Sums of squares for a spin-½ chain with XXX, YZY and XZ terms

Each site n ∈ ℤ has a spin ½, with Pauli matrices Xₙ, Yₙ, Zₙ, and

H = Σₙ [−XₙXₙ₊₁Xₙ₊₂ − 1.5 YₙZₙ₊₁Yₙ₊₂ − XₙZₙ₊₁].

Bound the ground-state energy per site, e, by writing H as a constant plus squares.

Bounds are rounded outwards (lower ones down, upper ones up). Gaps come from the printed numbers.

Term by term, e ≥ −3.5. Anticommuting terms do better, with a term shared among its translates where that helps: (−0.5X₁Z₂ − X₂X₃X₄ − 1.5Y₂Z₃Y₄ − 0.5X₂Z₃)² = 3.75, so e ≥ −√3.75 ≥ −1.937.

A square A†A has a nonnegative mean, and a Pauli string's lies in [−1, 1]. Write ≃ for equality once summed over translates.
A = 4 − X₁Z₂ − X₂Z₃ − 2X₂X₃X₄ − 3Y₂Z₃Y₄ has A†A = 31 − 8X₁Z₂ − 8X₂Z₃ − 16X₂X₃X₄ − 24Y₂Z₃Y₄ ≃ 31 − 16X₁Z₂ − 16X₁X₂X₃ − 24Y₁Z₂Y₃.
The summand of H is then ≃ 0.0625 A†A − 1.9375, so e ≥ −1.9375. That does no better than the anticommuting sets.

Matrix-product states of bond dimension χ give e ≤ −1.372 (χ = 2), −1.654 (χ = 4), −1.695 (χ = 8), −1.726 (χ = 16) and −1.729 (χ = 32). The best product state found has −1.154, which puts the correlation energy at about 0.575. Gaps to −1.729 below are fractions of that.

A semidefinite program finds the best squares built from all strings, of limited length, in a window of sites, with leftover terms of H bounded by their size:

most factors | most sites spanned | window | strings | e ≥ | gap | time
1 | 1 | 4 | 13 | −3.5 | 308% | 0.01 s
1 | 1 | 12 | 37 | −3.5 | 308% | 0.02 s
2 | 2 | 4 | 40 | −2.509 | 136% | 0.02 s
2 | 2 | 10 | 112 | −2.270 | 94% | 0.3 s
2 | 3 | 6 | 100 | −1.933 | 35% | 0.2 s
3 | 3 | 4 | 112 | −1.929 | 35% | 0.1 s
3 | 3 | 6 | 208 | −1.904 | 30% | 2 s
2 | 3 | 10 | 184 | −1.910 | 31% | 2 s

So −1.904 ≤ e ≤ −1.729. The lower bound comes from the row (3, 3, 6), by a separate certificate that is not printed.

uncertified mean | best row's optimum | trial state
XₙXₙ₊₁Xₙ₊₂ | 0.528 | 0.259
YₙZₙ₊₁Yₙ₊₂ | 0.782 | 0.832
XₙZₙ₊₁ | 0.202 | 0.222